Anisotropic chiral Rabi model: which of two sectors lies lower

A doublet (σz = ±1, σ₊ = σ₋† = |↑⟩⟨↓|) couples to untruncated oscillators a and b. In units of a's quantum,
H = a†a + 0.5b†b + 0.1σz + 0.8(aσ₊ + a†σ₋) + (b†σ₊ + bσ₋).
E₁ is the lowest energy among the states that H connects to |0,0,↓⟩ (no quanta in a, none in b), and E₂ the same for |0,0,↑⟩. Enclose E₂ − E₁.

Bounds are rounded outwards (lower ones down, upper ones up), and pivots are rounded down. Gaps come from the printed numbers.

First sector. aσ₊ annihilates |0,0,↓⟩, and b†σ₊ and a†σ₋ alternately generate |0,0,↓⟩, |0,1,↑⟩, |1,1,↓⟩, |1,2,↑⟩, |2,2,↓⟩, …. In this chain d(n) = ⟨n|H|n⟩ and β(n) = ⟨n−1|H|n⟩², counting sites from 0.
|j,j,↓⟩: d(2j) = j + 0.5j − 0.1 = 1.5j − 0.1, β(2j) = 0.64j.
|j,j+1,↑⟩: d(2j+1) = j + 0.5(j+1) + 0.1 = 1.5j + 0.6, β(2j+1) = j+1.
Thus d = −0.1, 0.6, 1.4, 2.1, 2.9, 3.6, 4.4, 5.1, … and β = 0, 1, 0.64, 2, 1.28, 3, 1.92, 4, ….

Second sector. bσ₋ annihilates |0,0,↑⟩, and a†σ₋ and b†σ₊ alternately generate |0,0,↑⟩, |1,0,↓⟩, |1,1,↑⟩, |2,1,↓⟩, |2,2,↑⟩, ….
|j,j,↑⟩: d(2j) = j + 0.5j + 0.1 = 1.5j + 0.1, β(2j) = j.
|j+1,j,↓⟩: d(2j+1) = (j+1) + 0.5j − 0.1 = 1.5j + 0.9, β(2j+1) = 0.64(j+1).
Thus d = 0.1, 0.9, 1.6, 2.4, 3.1, 3.9, 4.6, 5.4, … and β = 0, 0.64, 1, 1.28, 2, 1.92, 3, 2.56, ….

In the first sector, ψ = (20, −17, 8, −4, 1) has Σψ² = 770 and Σdψ² = −40 + 173.4 + 89.6 + 33.6 + 2.9 = 259.5, and the links subtract 2(340√1 + 136√0.64 + 32√2 + 4√1.28) ≥ 997.16, so ⟨H⟩ ≤ (259.5 − 997.16)/770 ≤ −0.958. For any weight q > 0, a link can lower the energy by at most qψ(n)² + (β/q)ψ(n−1)², by a completed square. So H ≥ diag R, with R(n) = d(n) − q(n) − β(n+1)/q(n+1) and q(0) = 0. In the second sector, q(2j) = j and q(2j+1) = j+1 give
R(2j) = 1.5j + 0.1 − j − 0.64 = 0.5j − 0.54,
R(2j+1) = 1.5j + 0.9 − (j+1) − 1 = 0.5j − 1.1.
Beyond site 4, R(n) ≥ R(5) = −0.1 ≥ x = −0.608, so there the pivots of H − x, eliminated inwards by p(n) = d(n) − x − β(n+1)/p(n+1), are at least q(n). From q(5) = 3, rounding down:
p(4): 3.708 − 1.92/3 → 3.068
p(3): 3.008 − 2/3.068 → 2.356
p(2): 2.208 − 1.28/2.356 → 1.664
p(1): 1.508 − 1/1.664 → 0.907
p(0): 0.708 − 0.64/0.907 → 0.002
All are positive, so E₂ ≥ −0.608 > −0.958 ≥ E₁.

Conversely, for E₂, ψ = (50, −44, 26, −12, 5) has Σψ² = 5281 and Σdψ² = 250 + 1742.4 + 1081.6 + 345.6 + 77.5 = 3497.1, and the links subtract 2(2200√0.64 + 1144√1 + 312√1.28 + 60√2) ≥ 6683.6, so ⟨H⟩ ≤ (3497.1 − 6683.6)/5281 ≤ −0.603. For E₁, q(2j) = 1.25j and q(2j+1) = 1.25(j+1) give
R(2j) = 1.5j − 0.1 − 1.25j − 0.8 = 0.25j − 0.9,
R(2j+1) = 1.5j + 0.6 − 1.25(j+1) − 0.512 = 0.25j − 1.162.
Beyond site 4, R(n) ≥ R(5) = −0.662 ≥ x = −0.962, and from q(5) = 3.75:
p(4): 3.862 − 3/3.75 → 3.062
p(3): 3.062 − 1.28/3.062 → 2.643
p(2): 2.362 − 2/2.643 → 1.605
p(1): 1.562 − 0.64/1.605 → 1.163
p(0): 0.862 − 1/1.163 → 0.002
Hence 0.35 ≤ E₂ − E₁ ≤ −0.603 + 0.962 = 0.359.

With more digits, and the two gaps' sum relative to the splitting of about 0.355:
last site kept | E₁ | E₂ | both gaps/splitting | decided | time
1 | [−1.011, −0.809] | [−0.807, −0.394] | 1.7 | yes | 7 ms
2 | [−0.966, −0.910] | [−0.621, −0.549] | 0.36 | yes | 5 ms
4 | [−0.9608, −0.9585] | [−0.6068, −0.6035] | 0.016 | yes | 7 ms
5 | [−0.96057, −0.96028] | [−0.60621, −0.60551] | 0.0028 | yes | 6 ms
7 | [−0.9605001, −0.9604968] | [−0.6059048, −0.6058963] | 3.3e-5 | yes | 6 ms
So 0.354592 ≤ E₂ − E₁ ≤ 0.354604 from the last row, against 0.2 without the coupling. The last row's upper states have ⟨a†a⟩ ≈ 0.127, ⟨b†b⟩ ≈ 0.527 and ⟨σz⟩ ≈ −0.200, against ⟨a†a⟩ ≈ 0.569, ⟨b†b⟩ ≈ 0.174 and ⟨σz⟩ ≈ 0.210 (uncertified).

With the couplings scaled by λ:
λ | E₂ − E₁
0.25 | [0.233, 0.234]
0.5 | [0.291, 0.292]
0.75 | [0.333, 0.334]
1 | [0.354, 0.355]
1.25 | [0.360, 0.361]
1.5 | [0.357, 0.358]
2 | [0.346, 0.347]